Sturmian bounds for BeLiH₃⁹⁺ as a piece of the body-centred cubic lattice

Nuclei 1–5, of charges 4, 1, 1, 1, 3, are fixed at (0,2,1), (1,1,0), (2,0,1), (3,1,0) and (4,2,1), in units of 0.5/√3. An electron in ℝ³, at distances r₁, …, r₅ from them, has H = −½Δ − 4/r₁ − 1/r₂ − 1/r₃ − 1/r₄ − 3/r₅ in atomic units. We enclose its ground energy E.

Bounds are rounded outwards (lower ones down, upper ones up), and the ratios Mv/v up for E's lower bound and down for its upper one. Gaps and percentages of −E come from the printed bounds.

The point group is C₁, and no two sites are equivalent. The table gives the distances Rᵢⱼ, the potential of the other charges Zⱼ, and ⟨H⟩ (rounded up) in each nucleus's own 1s orbital. Distances, overlaps and matrices are shown rounded, but used unrounded.
site | to 1 | to 2 | to 3 | to 4 | to 5 | Σ Zⱼ/Rᵢⱼ | 1s energy
1 | 0 | 0.5 | 0.816 | 0.957 | 1.15 | 6.87 | −14.7
2 | 0.5 | 0 | 0.5 | 0.577 | 0.957 | 14.9 | −8.08
3 | 0.816 | 0.5 | 0 | 0.5 | 0.816 | 12.6 | −7.82
4 | 0.957 | 0.577 | 0.5 | 0 | 0.5 | 13.9 | −7.92
5 | 1.15 | 0.957 | 0.816 | 0.5 | 0 | 7.73 | −11.9
Site 1 gives E ≤ −14.7, and merging all 10 units of charge gives E ≥ −50.

In the inner product of −½Δ + k²/2, k/rᵢ = Σₙ Pᵢₙ/n, where Pᵢₙ projects on the n² Sturmians of shell n about site i (hydrogen orbitals, all with exponent k). So H ≥ −k²/2 exactly when K = Σ ZᵢPᵢₙ/n is at most k (Birman–Schwinger). Past shell N, replacing 1/n by 1/(N+1) raises K and gives a lower bound on E, while replacing it by 0 gives an upper bound. As Σₙ Pᵢₙ = 1, either leaves a finite matrix.

For N = 1, K ≤ 5 + ½Σ ZᵢPᵢ₁, and that sum's nonzero eigenvalues are those of Mᵢⱼ = S(Rᵢⱼ)Zⱼ, with the overlap S(R) = (1+kR)e^(−kR). For a positive v, the top one lies between the least and greatest (Mv)ᵢ/vᵢ (Collatz–Wielandt). At k = 7.1, S(0.5) = 0.131, S(0.577) = 0.085, S(0.816) = 0.021, S(0.957) = 0.0087 and S(1.15) = 0.0025. Here are M and a v:
M | 1 | 2 | 3 | 4 | 5 | v | Mv/v
1 | 4 | 0.131 | 0.021 | 0.009 | 0.008 | 1 | 4.168
2 | 0.523 | 1 | 0.131 | 0.085 | 0.026 | 1 | 1.765
3 | 0.083 | 0.131 | 1 | 0.131 | 0.062 | 1 | 1.406
4 | 0.035 | 0.085 | 0.131 | 1 | 0.392 | 1 | 1.643
5 | 0.010 | 0.009 | 0.021 | 0.131 | 3 | 1 | 3.171
So K ≤ 5 + 4.168/2 ≤ 7.1, and E ≥ −25.205.
For the upper bound, K ≥ Σ ZᵢPᵢ₁. At k = 4.2, S(0.5) = 0.380, S(0.577) = 0.303, S(0.816) = 0.144, S(0.957) = 0.090 and S(1.15) = 0.046. Here are M and a v:
M | 1 | 2 | 3 | 4 | 5 | v | Mv/v
1 | 4 | 0.380 | 0.144 | 0.090 | 0.137 | 4 | 4.282
2 | 1.518 | 1 | 0.380 | 0.303 | 0.270 | 2 | 4.513
3 | 0.574 | 0.380 | 1 | 0.380 | 0.431 | 1 | 4.866
4 | 0.360 | 0.303 | 0.380 | 1 | 1.139 | 1 | 4.565
5 | 0.183 | 0.090 | 0.144 | 0.380 | 3 | 1 | 4.436
So K reaches 4.282 ≥ 4.2, and E ≤ −8.82.

More shells, with k tuned, give these bounds in interval arithmetic.
N | functions | tail 10/(N+1) | lower | upper | gap/(−E) | time
1 | 5 | 5 | −24.6 | −9.2 | 101% | 60 ms
2 | 25 | 10/3 | −18.6 | −11.6 | 46% | 40 ms
3 | 70 | 5/2 | −16.6 | −13.5 | 20% | 60 ms
4 | 150 | 2 | −15.9 | −14.4 | 9.9% | 0.1 s
6 | 455 | 10/7 | −15.50 | −15.00 | 3.3% | 0.5 s
8 | 1020 | 10/9 | −15.40 | −15.15 | 1.6% | 2.0 s
10 | 1925 | 10/11 | −15.36 | −15.22 | 0.92% | 7.6 s
From N = 6 to 10 the gap falls like N^−2.5. The upper bound passes site 1's −14.7 by N = 6. An uncertified Ritz calculation in 278 Gaussians gives −15.30.

A cut only misprices the weight beyond it. Here, uncertified, are the N = 10 trial state's weights ⟨Pᵢₙ⟩ in percent, the Gaussians' ⟨1/rᵢ⟩ = −∂E/∂Zᵢ, and the same derivative of the N = 2 lower bound.
site | n=1 | 2 | 3 | 4 | 5 | 6 | n>6 | ⟨1/rᵢ⟩ | at N=2
1 | 76.0 | 16.2 | 5.0 | 1.7 | 0.5 | 0.2 | 0.4 | 3.57 | 5.65
2 | 24.6 | 43.6 | 18.7 | 5.2 | 2.7 | 1.4 | 3.8 | 2.21 | 2.46
3 | 7.0 | 24.8 | 32.4 | 16.5 | 6.6 | 3.8 | 8.9 | 1.48 | 1.99
4 | 6.3 | 18.0 | 26.4 | 22.7 | 9.4 | 5.1 | 12.1 | 1.34 | 1.95
5 | 4.1 | 8.2 | 18.5 | 25.9 | 17.5 | 7.4 | 18.4 | 1.09 | 1.92
So ⟨−½Δ⟩ ≈ −15.30 + 4×3.57 + 2.21 + 1.48 + 1.34 + 3×1.09 ≈ 7.3. Cutting only some sites from 6 shells to 2 drops the lower bound from −15.50 to −17.17 for {5} (11% of −E), −15.85 for {4} (2.3%), −15.77 for {3} (1.8%), −15.62 for {2} (0.79%) and −15.59 for {1} (0.59%).

Taking one nucleus away, with the others fixed, releases its repulsion less the rise in E:
removed | N | new E | repulsion lost | net energy released
1 | 8 | [−8.988, −8.947] | [27.46, 27.47] | [21.04, 21.24]
2 | 8 | [−13.32, −13.06] | [14.86, 14.87] | [12.56, 12.97]
3 | 10 | [−13.94, −13.79] | [12.57, 12.58] | [11.00, 11.30]
4 | 8 | [−14.14, −13.89] | [13.90, 13.91] | [12.43, 12.83]
5 | 8 | [−12.45, −12.33] | [23.19, 23.20] | [20.16, 20.43]
Losing nucleus 1 provably releases most among these.